Diamagnetism and the Landau bound combined

(a) A particle in the plane has H = Π² + V, where Π = p − A and ħ = 2m = 1. The field curl A is B = 4, and V = 2r⁶. Enclose its lowest energy E₀ over all angular momenta.
(b) As in (a), with V = 3r⁶.
(c) As in (a), with V = 4r⁶.

Bounds are rounded outwards (lower ones down, upper ones up). Gaps and percentages come from the rounded numbers as printed.

(a) As [Π₁, Π₂] = iB, Π² − B is a square. By the diamagnetic inequality also Π² ≥ div W − W² for any radial field W, with div W = W′ + W/r. Mixing them in shares θ and 1 − θ gives H ≥ U = V + θB + (1 − θ)(div W − W²).

θ = 1 has U = 2r⁶ + 4, and so E₀ ≥ 4.

θ = 0 with W = 3r³/4 + 3r/2 has
  U = 2r⁶ + (−9r⁶/16 − 9r⁴/4 + 3r²/4 + 3) = 23r⁶/16 − 9r⁴/4 + 3r²/4 + 3
  U − 14/5 = 23r⁶/16 − 9r⁴/4 + 3r²/4 + 1/5 = (23/16)r²(r² − 1)² + (5/8)(r² − 11/20)² + 7/640 ≥ 0
so E₀ ≥ 14/5 = 2.8.

θ = 9/10 with W = 3r³ + 5r/2 has
  U = 2r⁶ + (9/10)·4 + (1/10)(−9r⁶ − 15r⁴ + 23r²/4 + 5) = 11r⁶/10 − 3r⁴/2 + 23r²/40 + 41/10
  U − 41/10 = 11r⁶/10 − 3r⁴/2 + 23r²/40 = (11/10)r²(r² − 15/22)² + 7r²/110 ≥ 0
so E₀ ≥ 41/10 = 4.1.

Upper bound. Take A azimuthal, of size 2r. Radial states see the potential 2r⁶ + 4r². The state ψ = e^(−ar²/2) has ⟨rⁿ⁺²⟩/⟨rⁿ⟩ = (n + 2)/(2a), and kinetic energy a. So ⟨H⟩ = a + 12/a³ + 4/a, which has a minimum near a = 2.89, and a = 3 gives E₀ ≤ 3 + 4/9 + 4/3 = 43/9 < 4.78.

So 4.10 ≤ E₀ ≤ 4.78, a gap of 16% of ⟨Π²⟩ (4.26). Numerically (uncertified) E₀ ≈ 4.711. On the same scale the lower bounds 4.00, 2.80 and 4.10 miss it by 17%, 45% and 14%, and the upper by 1.6%.

(b) θ = 1 has U = 3r⁶ + 4, and so E₀ ≥ 4.

θ = 0 with W = r³ + 5r/3 has
  U = 3r⁶ + (−r⁶ − 10r⁴/3 + 11r²/9 + 10/3) = 2r⁶ − 10r⁴/3 + 11r²/9 + 10/3
  U − 19/6 = 2r⁶ − 10r⁴/3 + 11r²/9 + 1/6 = 2r²(r² − 7/8)² + (1/6)(r² − 1)² + 7r²/288 ≥ 0
so E₀ ≥ 19/6 > 3.16.

θ = 9/10 with W = 3r³ + 3r has
  U = 3r⁶ + (9/10)·4 + (1/10)(−9r⁶ − 18r⁴ + 3r² + 6) = 21r⁶/10 − 9r⁴/5 + 3r²/10 + 21/5
  U − 33/8 = 21r⁶/10 − 9r⁴/5 + 3r²/10 + 3/40 = (r² − 1/2)²(21r²/10 + 3/10) + 3r²/40 ≥ 0
so E₀ ≥ 33/8 > 4.12.

Upper bound. Take A azimuthal, of size 2r. Radial states see the potential 3r⁶ + 4r². Take ψ = (1 + 3r²/2)φ with φ = e^(−9r²/4), so that ψ′/φ = −27r³/4 − 3r/2. Averaging over the normalized φ², ⟨rⁿ⁺²⟩/⟨rⁿ⟩ = (n + 2)/9, so ⟨r²⟩ = 2/9, ⟨r⁴⟩ = 8/81, ⟨r⁶⟩ = 16/243, ⟨r⁸⟩ = 128/2187 and ⟨r¹⁰⟩ = 1280/19683. Then
  norm = ⟨9r⁴/4 + 3r² + 1⟩ = 2/9 + 2/3 + 1 = 17/9
  kinetic = ⟨729r⁶/16 + 81r⁴/4 + 9r²/4⟩ = 3 + 2 + 1/2 = 11/2
  potential = ⟨27r¹⁰/4 + 9r⁸ + 12r⁶ + 12r⁴ + 4r²⟩ = 320/729 + 128/243 + 64/81 + 32/27 + 8/9 = 2792/729
and E₀ ≤ (11/2 + 2792/729)/(17/9) = 13603/2754 < 4.94.

So 4.12 ≤ E₀ ≤ 4.94, a gap of 19% of ⟨Π²⟩ (4.36). Numerically (uncertified) E₀ ≈ 4.915. On the same scale the lower bounds 4.00, 3.16 and 4.12 miss it by 21%, 40% and 18%, and the upper by 0.57%.

(c) θ = 1 has U = 4r⁶ + 4, and so E₀ ≥ 4.

θ = 0 with W = 5r³/4 + 7r/4 has
  U = 4r⁶ + (−25r⁶/16 − 35r⁴/8 + 31r²/16 + 7/2) = 39r⁶/16 − 35r⁴/8 + 31r²/16 + 7/2
  U − 27/8 = 39r⁶/16 − 35r⁴/8 + 31r²/16 + 1/8 = (39/16)r²(r² − 1)² + (1/2)(r² − 1/2)² ≥ 0
so E₀ ≥ 27/8 = 3.375.

θ = 3/4 with W = 2r³ + 5r/2 has
  U = 4r⁶ + (3/4)·4 + (1/4)(−4r⁶ − 10r⁴ + 7r²/4 + 5) = 3r⁶ − 5r⁴/2 + 7r²/16 + 17/4
  U − 21/5 = 3r⁶ − 5r⁴/2 + 7r²/16 + 1/20 = (r² − 9/20)²(3r² + 1/5) + r²/100 + 19/2000 ≥ 0
so E₀ ≥ 21/5 = 4.2.

Upper bound. Take A azimuthal, of size 2r. Radial states see the potential 4r⁶ + 4r². Take ψ = (1 + 3r²/2)φ with φ = e^(−5r²/2), so that ψ′/φ = −15r³/2 − 2r. Averaging over the normalized φ², ⟨rⁿ⁺²⟩/⟨rⁿ⟩ = (n + 2)/10, so ⟨r²⟩ = 1/5, ⟨r⁴⟩ = 2/25, ⟨r⁶⟩ = 6/125, ⟨r⁸⟩ = 24/625 and ⟨r¹⁰⟩ = 24/625. Then
  norm = ⟨9r⁴/4 + 3r² + 1⟩ = 9/50 + 3/5 + 1 = 89/50
  kinetic = ⟨225r⁶/4 + 30r⁴ + 4r²⟩ = 27/10 + 12/5 + 4/5 = 59/10
  potential = ⟨9r¹⁰ + 12r⁸ + 13r⁶ + 12r⁴ + 4r²⟩ = 216/625 + 288/625 + 78/125 + 24/25 + 4/5 = 1994/625
and E₀ ≤ (59/10 + 1994/625)/(89/50) = 11363/2225 < 5.107.

So 4.200 ≤ E₀ ≤ 5.107, a gap of 20% of ⟨Π²⟩ (4.46). Numerically (uncertified) E₀ ≈ 5.0840. On the same scale the lower bounds 4.000, 3.375 and 4.200 miss it by 24%, 38% and 20%, and the upper by 0.52%.